Order of two Bloch levels at K in a hexagonal lattice with space group P6₃mc

A particle in the infinite continuum has H = −∇² + V, with

V = 0.4 C₁ + 0.4 C₂ − 0.5 C₃
C₁ = cos 2z
C₂ = [sin x − sin y − sin(x − y)] sin z
C₃ = [sin x − sin y − sin(x − y)] cos z

The coordinates are the phases bᵢ·r of the cell's reciprocal basis, so ∇² = ∂x² + ∂x∂y + ∂y² + 0.25∂z², with energies in units of ħ²b₁²/2m. Reciprocal vectors G = (h, j, l) have integer entries, and |G|² = h² + hj + j² + 0.25l².

At Bloch vectors ±k, with k = (1/3, 1/3, 0), sector A is even under (x, y, z) → (−x, −x + y, z + π), and odd under (−x + y, y, z). Sector B is even under (−x, −y, z + π), and odd under (−x, −x + y, z + π). Bound their lowest levels, E_A and E_B, and Δ = E_B − E_A.

Bounds are rounded outwards (lower ones down, upper ones up), and each term in a sum's upper bound is rounded up. Percentages, and bounds on Δ for this V, come from the printed numbers.

Term by term V ≥ −(0.4×1 + 0.4×3 + 0.5×3) = −3.1, and subdividing the cell proves V ≥ v = −1.76.

Sector A has symmetrized waves of kinetic energy 1/3, 4/3, 4/3, …, of which four are needed.

function | kinetic energy t | mean square
f₁ = sin(2x/3 − y/3) − sin(x/3 − 2y/3) − sin(x/3 + y/3) | 1/3 | 3/2
f₂ = [sin(2x/3 − y/3) − sin(x/3 − 2y/3) − sin(x/3 + y/3)] cos 2z | 4/3 | 3/4
f₃ = [cos(5x/3 − 4y/3) − cos(5x/3 − y/3) − cos(4x/3 − 5y/3) + cos(4x/3 + y/3) + cos(x/3 − 5y/3) − cos(x/3 + 4y/3)] cos z | 31/12 | 3/2
f₄ = [cos(5x/3 − 4y/3) − cos(5x/3 − y/3) − cos(4x/3 − 5y/3) + cos(4x/3 + y/3) + cos(x/3 − 5y/3) − cos(x/3 + 4y/3)] sin z | 31/12 | 3/2

C₁f₁ = f₂
C₂f₁ = (1/2) f₄
C₃f₁ = (1/2) f₃
Vf₁ = 0.4 f₂ − 0.25 f₃ + 0.2 f₄

So f₁ has energy θ = 1/3, and squared couplings (after normalization) w₂ = 0.4²/2 = 0.08, w₃ = 0.25² = 0.0625 and w₄ = 0.2² = 0.04. Orthogonal to f₁, H ≥ t + v ≥ 4/3 − 1.76 = −32/75. By the Schur complement, any E below −32/75 with Σ w/(t + v − E) ≤ θ − E is a lower bound. At E = −0.53 the sum is 0.08/(31/300) + 0.1025/(203/150) ≤ 0.775 + 0.076 = 0.851, and θ − E = 259/300, so E_A ≥ −0.53. Temple's inequality gives nothing from f₁, since −32/75, the bound on the sector's second level, doesn't exceed θ. V averages 0 in f₂, so f₁ + u f₂ has energy (1/3 + 0.4 u + (2/3) u²)/(1 + 0.5 u²), and u = −0.37 gives E_A ≤ 0.26.

Sector B starts at t = 1/3, 7/12, 7/12, …, of which 14 are needed.

function | t | mean square
g₁ = cos(2x/3 − y/3) − cos(x/3 + y/3) | 1/3 | 1
g₂ = sin(2x/3 − y/3) sin z − sin(x/3 + y/3) sin z | 7/12 | 1/2
g₃ = sin(2x/3 − y/3) cos z − sin(x/3 + y/3) cos z | 7/12 | 1/2
g₄ = sin(x/3 − 2y/3) sin z | 7/12 | 1/4
g₅ = sin(x/3 − 2y/3) cos z | 7/12 | 1/4
g₆ = cos(2x/3 − y/3) cos 2z − cos(x/3 + y/3) cos 2z | 4/3 | 1/2
g₇ = sin(4x/3 − 2y/3) sin z − sin(2x/3 + 2y/3) sin z | 19/12 | 1/2
g₈ = sin(4x/3 − 2y/3) cos z − sin(2x/3 + 2y/3) cos z | 19/12 | 1/2
g₉ = sin(2x/3 − 4y/3) sin z | 19/12 | 1/4
g₁₀ = sin(2x/3 − 4y/3) cos z | 19/12 | 1/4
g₁₁ = sin(5x/3 − y/3) sin z − sin(4x/3 + y/3) sin z | 31/12 | 1/2
g₁₂ = sin(5x/3 − y/3) cos z − sin(4x/3 + y/3) cos z | 31/12 | 1/2
g₁₃ = sin(5x/3 − 4y/3) sin z − sin(x/3 + 4y/3) sin z | 31/12 | 1/2
g₁₄ = sin(5x/3 − 4y/3) cos z − sin(x/3 + 4y/3) cos z | 31/12 | 1/2

C₁g₁ = g₆
C₂g₁ = −(1/2) g₂ − g₄ + (1/2) g₇ + g₉ + (1/2) g₁₁ − (1/2) g₁₃
C₃g₁ = −(1/2) g₃ − g₅ + (1/2) g₈ + g₁₀ + (1/2) g₁₂ − (1/2) g₁₄
Vg₁ = −0.2 g₂ + 0.25 g₃ − 0.4 g₄ + 0.5 g₅ + 0.4 g₆ + 0.2 g₇ − 0.25 g₈ + 0.4 g₉ − 0.5 g₁₀ + 0.2 g₁₁ − 0.25 g₁₂ − 0.2 g₁₃ + 0.25 g₁₄

Here θ = 1/3, and w₂ = 0.2²/2 = 0.02, w₃ = 0.25²/2 = 0.03125, w₄ = 0.4²/4 = 0.04, w₅ = 0.5²/4 = 0.0625, w₆ = 0.4²/2 = 0.08, w₇ = 0.2²/2 = 0.02, w₈ = 0.25²/2 = 0.03125, w₉ = 0.4²/4 = 0.04, w₁₀ = 0.5²/4 = 0.0625, w₁₁ = 0.2²/2 = 0.02, w₁₂ = 0.25²/2 = 0.03125, w₁₃ = 0.2²/2 = 0.02 and w₁₄ = 0.25²/2 = 0.03125. E must stay below 7/12 − 1.76 = −353/300. At E = −1.3 the sum is 0.15375/(37/300) + 0.08/(131/150) + 0.15375/(337/300) + 0.1025/(637/300) ≤ 1.247 + 0.092 + 0.137 + 0.049 = 1.525, and θ − E = 49/30, so E_B ≥ −1.3. Temple fails, as −353/300 ≤ θ. V averages 0.2 in g₅, so g₁ + u g₅ has energy (1/3 + 0.25 u + (47/240) u²)/(1 + 0.25 u²), and u = −0.89 gives E_B ≤ 0.23.

So far −1.56 ≤ Δ ≤ 0.76, which leaves the order open. Now let P project on a sector's n functions of least kinetic energy, listed above or not. Ritz's upper bound ignores the rest. Schur's lower bound keeps the couplings to them, but lowers V to −1.76 among them. Aronszajn's lowers W = V + 1.76 ≥ 0 to WP(PWP)⁻¹PW, and also bounds the second level, which Temple's inequality needs.

sector | n | Ritz (upper) | Schur | Aronszajn | Temple | (upper − best lower)/splitting | time
A | 1 | 0.34 | −0.53 | −0.49 | no bound | 189% | 5 ms
A | 4 | 0.26 | 0.09 | 0.12 | −0.13 | 32% | 4 ms
A | 9 | 0.2161 | 0.2099 | 0.2103 | 0.1981 | 1.3% | 3 ms
A | 23 | 0.21285 | 0.21217 | 0.21220 | 0.20953 | 0.15% | 6 ms
A | 57 | 0.2123547 | 0.2123495 | 0.2123497 | 0.2123058 | 0.0011% | 11 ms
B | 1 | 0.34 | −1.30 | −1.20 | no bound | 351% | 5 ms
B | 5 | 0.04 | −0.74 | −0.60 | no bound | 146% | 4 ms
B | 12 | −0.13 | −0.35 | −0.31 | −0.88 | 41% | 5 ms
B | 27 | −0.206 | −0.241 | −0.236 | −0.350 | 6.8% | 8 ms
B | 63 | −0.2250 | −0.2267 | −0.2266 | −0.2384 | 0.36% | 11 ms
B | 140 | −0.226224 | −0.226245 | −0.226244 | −0.226538 | 0.0046% | 42 ms
B | 313 | −0.22624106 | −0.22624109 | −0.22624109 | −0.22624167 | 6.8×10⁻⁶% | 0.2 s

Hence −0.43859579 ≤ Δ ≤ −0.43859076, and B is lower. Among all the levels at this k (uncertified), E_A is band 3 and E_B is shared by bands 1 and 2.

First-order perturbation theory gives Δ = 0, missing the splitting. Second order gives 1/3 − 0.08/1 − 0.1025/2.25 ≈ 0.2078 for A, which is provably too low, by about 1.0% of |Δ|. For B it gives 1/3 − 0.15375/0.25 − 0.08/1 − 0.15375/1.25 − 0.1025/2.25 ≈ −0.5302, which is provably too low, by about 69% of |Δ|.

With λV in place of V, the two unrounded second-order sums predict Δ ≈ −0.738 λ².

λ | predicted | certified Δ
−1 | −0.738 | [−0.495, −0.494]
0.25 | −0.0461 | [−0.0419, −0.0418]
0.5 | −0.185 | [−0.146, −0.145]
1 | −0.738 | [−0.439, −0.438]
2 | −2.95 | [−1.09, −1.08]
4 | −11.8 | [−2.01, −2.00]